24 strictly correlated electrons in a dome-shaped dot

In the continuous plane, 24 electrons have a density ρ ∝ (1 − r²/4)³ for r < 2. Pairs at distance d repel with w = 1/d. V is the least mean repulsion of any plan, a joint distribution of the 24 positions with density ρ.

Bounds on V and on integrals are rounded outwards (lower ones down, upper ones up), and percentages come from the printed numbers unless stated otherwise. The tangent's constant term is rounded down.

For a closed-form bound, project each position stereographically to a unit vector X in three dimensions, with r = 0.66 on the equator. Then 1/d = cc′/|X − X′| for c² = 1.32/(0.4356 + r²). By its tangent in |X − X′|² near 1.45², 1/|X − X′| is at least 0.7064 + 0.328 X·X′. The pair sums are squares of Σc and ΣcX less self-terms, and a mean square is at least the squared mean. With ∫ρc ≥ 27.36, ∫ρc² ≤ 33.17 and |∫ρcX| ≥ 0.66, this gives V ≥ ½[0.7064(27.36² − 33.17) + 0.328(0.66² − 33.17)] ≥ 247.

Upper bounds. The mean number N(r) within r is 1, 2, … at r = 0.206, 0.293, 0.362, 0.422, 0.476, 0.527, 0.575, 0.621, 0.666, 0.710, 0.754, 0.798, 0.842, 0.887, 0.933, 0.980, 1.03, 1.08, 1.14, 1.20, 1.27, 1.36, 1.48. Cut ρ into 2400 thin annuli of equal weight, deal them into 100 equally likely configurations, optimize each one's angles and rotate it at random. Placing electrons at N(r) = t, 1 + t, 2 + t, … for 0 < t < 1 gives V ≤ 297.050, the zigzag t, 2 − t, 2 + t, 4 − t, 4 + t, … gives 296.887, and annealing the deal gives 296.652 (16 s).

Lower bounds. Suppose w ≥ g = u(r) + u(r′) + Σ_{l≤L} K_l(r, r′) cos lθ at all radii and mutual angles θ, where each kernel K_l is positive semidefinite. Summed over all pairs and self-pairs, its term is a sum of squared multipole moments, which average at least those of ρ (zero for l > 0). So V ≥ 23∫ρu + ½∬ρρK₀ − ½Σ∫ρK_l(r, r). A semidefinite program finds g in 22 radial splines, and interval arithmetic checks it everywhere, lowering it slightly where needed. Gaps to the best plan are relative to its repulsion:
L | unknowns | V ≥ | gap | time | g at r = r′ = 0.8
0 | 253 | 192.789 | 35% | 5 s | 0.625
1 | 506 | 250.476 | 16% | 7 s | 0.883 + 0.402 cos θ
2 | 759 | 274.228 | 7.6% | 6 s | 1.037 + 0.631 cos θ + 0.219 cos 2θ
3 | 1012 | 285.518 | 3.8% | 10 s | 1.144 + 0.792 cos θ + 0.353 cos 2θ + 0.131 cos 3θ
4 | 1265 | 291.178 | 1.8% | 9 s | 1.220 + 0.908 cos θ + 0.450 cos 2θ + 0.214 cos 3θ + 0.077 cos 4θ
6 | 1771 | 295.449 | 0.41% | 20 s | 1.317 + 1.069 cos θ + 0.582 cos 2θ + 0.323 cos 3θ + 0.171 cos 4θ + 0.080 cos 5θ + 0.028 cos 6θ
8 | 2277 | 296.350 | 0.10% | 29 s | 1.365 + 1.153 cos θ + 0.655 cos 2θ + 0.386 cos 3θ + 0.224 cos 4θ + 0.122 cos 5θ + 0.060 cos 6θ + 0.026 cos 7θ + 0.008 cos 8θ
12 | 3289 | 296.421 | 0.078% | 55 s | 1.374 + 1.168 cos θ + 0.669 cos 2θ + 0.399 cos 3θ + 0.235 cos 4θ + 0.132 cos 5θ + 0.069 cos 6θ + 0.032 cos 7θ + 0.012 cos 8θ + 0.003 cos 9θ
Terms of g under 0.0005 in size are left out.

So 296.421 ≤ V ≤ 296.652. What follows is uncertified. In the best plan, multipole fluctuations account for 6% of the unrounded gap (l = 1), 4% (l = 2), 5% (l = 3), 2% (l = 4), 3% (l = 5), 3% (l = 6) and 2% (l = 8). The rest is any other l, w − g on the plan's pairs, and discretization.

The bound's derivative approximates the Kantorovich potential v = δV/δρ; a trap −v would balance the repulsion. The last three columns are averages over the best plan, for an electron at r and for the count within r:
r | N(r) | ρ | v − v(1.7) | r² × outward force | distance to nearest neighbour | count's variance
0.091 | 0.20 | 7.6 | 21.4 | 0.02 | 0.37 | 0.2
0.16 | 0.61 | 7.5 | 21.1 | 0.13 | 0.38 | 0.2
0.37 | 3.12 | 6.9 | 19.4 | 1.53 | 0.39 | 0.3
0.51 | 5.66 | 6.2 | 17.6 | 3.68 | 0.40 | 1.1
0.63 | 8.20 | 5.6 | 15.8 | 6.46 | 0.42 | 0.7
0.74 | 10.68 | 4.9 | 13.9 | 9.67 | 0.44 | 0.4
0.85 | 13.18 | 4.2 | 11.9 | 13.11 | 0.45 | 0.3
0.97 | 15.79 | 3.4 | 9.76 | 17.03 | 0.48 | 0.7
1.1 | 18.32 | 2.6 | 7.49 | 20.36 | 0.53 | 0.5
1.3 | 21.33 | 1.5 | 4.41 | 23.33 | 0.60 | 0.6
1.6 | 23.60 | 0.36 | 0.915 | 24.91 | 0.78 | 0.2
1.7 | 23.86 | 0.16 | 0 | 24.96 | 0.84 | 0.1

How closely the rounded series for g follow w at r = r′ = 0.8 (rounded and not yet lowered, they can slightly exceed it):
θ | w | L = 1 | L = 2 | L = 4 | L = 12
15° | 4.788 | 1.271 | 1.836 | 2.677 | 3.499
30° | 2.415 | 1.231 | 1.693 | 2.193 | 2.385
45° | 1.633 | 1.167 | 1.483 | 1.634 | 1.626
60° | 1.250 | 1.084 | 1.243 | 1.197 | 1.249
75° | 1.027 | 0.987 | 1.011 | 0.952 | 1.025
90° | 0.884 | 0.883 | 0.818 | 0.847 | 0.883
105° | 0.788 | 0.779 | 0.684 | 0.785 | 0.787
120° | 0.722 | 0.682 | 0.612 | 0.717 | 0.721
150° | 0.647 | 0.535 | 0.600 | 0.620 | 0.647
180° | 0.625 | 0.481 | 0.625 | 0.625 | 0.625

Each program's dual is a relaxed pair distribution. In any plan 24 + 2⟨Σ_{i<j} cos lθ⟩ is a mean square, but these distributions need to keep it nonnegative only for l ≤ L:
l | L = 1 | L = 2 | L = 4 | L = 12 | plan
1 | 0.1 | 0.2 | 0.1 | 0.3 | 0.4
2 | −519 | 0.3 | 0.5 | 0.6 | 0.6
3 | 92 | −506 | 3 | 0.5 | 1.4
4 | 548 | 106 | 1.0 | 7 | 8
5 | −84 | 66 | −432 | 5 | 2.5
6 | −470 | 511 | 135 | 2.6 | 4